N–H stretches of the hydroxylammonium ion with 3 quanta

In the hydroxylammonium ion (SMILES [NH3+]O), take 3 N–H bonds that share their N atom, namely those of the NH₃ group, and no other motion. With Δrᵢ a bond's extension and Morse parameters a = (2.13, 2.16, 2.16) Å⁻¹, let xᵢ = aᵢΔrᵢ ∈ ℝ, pᵢ = −i∂/∂xᵢ and yᵢ = 1 − exp(−xᵢ). Masses, angles and B3LYP/def2-SVP force constants, rounded, give in cm⁻¹

H = 81.3p₁² + 83.7(p₂² + p₃²) − 3.36(p₁p₂ + p₁p₃) − 3.77p₂p₃ + 35700y₁² + 33700(y₂² + y₃²) + 490(y₁y₂ + y₁y₃) + 410y₂y₃.

With eigenvalues E₀ ≤ E₁ ≤ … counted by multiplicity, enclose the cluster E₁₀ to E₁₉, in which the bonds share 3 quanta. All claims are about this model, not about experiment.

Bounds, including derived ones and the highest Ritz value, are rounded outwards (lower ones down, upper ones up), and the fraction paid for each cross term is rounded up. Percentages come from the printed numbers.

Uncoupled, the Morse levels are 3407.292(v + ½) − 81.3(v + ½)² for bond 1 and 3358.982(v + ½) − 83.7(v + ½)² for bonds 2, 3. In products of those states the cluster's diagonal energies are 14251.1 for |300⟩; 14525.4 for |210⟩, |201⟩; 14467.4 for |120⟩, |102⟩; 14635.8 for |111⟩; 14077.1 for |030⟩, |003⟩; 14413.9 for |021⟩, |012⟩. Moving one quantum gives elements such as ⟨300|H|210⟩ = −33.3, ⟨210|H|201⟩ = −25.5, ⟨210|H|120⟩ = −38.5, ⟨210|H|111⟩ = −28.4 and ⟨120|H|111⟩ = −34.7; for harmonic bonds 1 and 2 with a single quantum it would be −1.68·20.51 + 245/20.51 = −22.5, where 20.51 is the geometric mean of √(35700/81.3) and √(33700/83.7). The eigenvalues of this block are the usual local-mode estimate, and are not bounds.

To count levels, pay for each cross term out of its two squares (2|ab| ≤ a² + b²). That leaves (0.958, 0.956, 0.956) of the pᵢ² terms and (0.984, 0.985, 0.985) of the yᵢ² terms, so H is at least a sum of Morse oscillators with levels 3308.184(v + ½) − 77.8854(v + ½)² for bond 1 and 3259.528(v + ½) − 80.0172(v + ½)² for bonds 2, 3. It gives E₁₀ ≥ 13672.5, which is 392 too low. But it has just 20 states with at most 3 quanta, and the lowest of the others, |004⟩, proves E₂₀ ≥ 16291.9.

That is 1632 above the highest Ritz value in those 20 products, 14659.61, so Temple's inequality, with that Ritz vector's variance, gives E₁₉ ≥ 14649.27. For the other levels it would divide by spacings inside the cluster. Lehmann's method needs only the outer gap: if (H − λ)(H − 16291.9) is negative on a j-dimensional space, then E_(20−j) > λ. The table gives the distance between Lehmann's and Ritz's bounds before rounding (but with their floating-point margins), for three levels and for the widest in the cluster, which is also given relative to the cluster's spread of 593.

quanta in the basis | functions | E₀ | E₁₀ | E₁₉ | widest | widest/spread | time
≤ 3 | 20 | 0.0054 | 8.7 | 10 | 16 | 2.7% | 60 ms
≤ 5 | 56 | 8.4×10⁻⁵ | 1.5 | 1.6 | 2.8 | 0.47% | 100 ms
≤ 7 | 120 | 3.3×10⁻⁶ | 0.046 | 0.042 | 0.057 | 0.0096% | 200 ms
≤ 9 | 220 | 9.8×10⁻⁷ | 0.0026 | 0.0015 | 0.0026 | 0.00044% | 800 ms

The best enclosures are 5000.32409 ≤ E₀ ≤ 5000.32410 and the following. The last column is the Ritz state's weight on products with all quanta in one bond, uncertified.

level | enclosure | block's eigenvalue | which is | weight
E₁₀ | [14064.3128, 14064.3155] | 14067.32 | too high | 0.97
E₁₁ | [14067.2732, 14067.2759] | 14070.23 | too high | 0.98
E₁₂ | [14238.7668, 14238.7692] | 14241.80 | too high | 0.96
E₁₃ | [14356.4268, 14356.4294] | 14360.25 | too high | 0.03
E₁₄ | [14434.0490, 14434.0512] | 14437.54 | too high | 0.02
E₁₅ | [14441.1487, 14441.1511] | 14444.17 | too high | 0.02
E₁₆ | [14474.1397, 14474.1414] | 14476.45 | too high | 0.001
E₁₇ | [14528.4527, 14528.4546] | 14530.73 | too high | 0.02
E₁₈ | [14564.9880, 14564.9895] | 14567.01 | too high | 0.0003
E₁₉ | [14656.8722, 14656.8739] | 14659.20 | too high | 0.001

The same calculation encloses the lower clusters. The lowest 3 levels of a cluster span [99.235, 99.236] with 1 quantum, [117.11, 117.12] with 2 and [174.45, 174.46] with 3. So for these N–H bonds the span provably grows from 1 to 3 quanta.

Gaps and ratios use the printed bounds unless stated. Intermediate decimals and uncertified values are each rounded from full precision.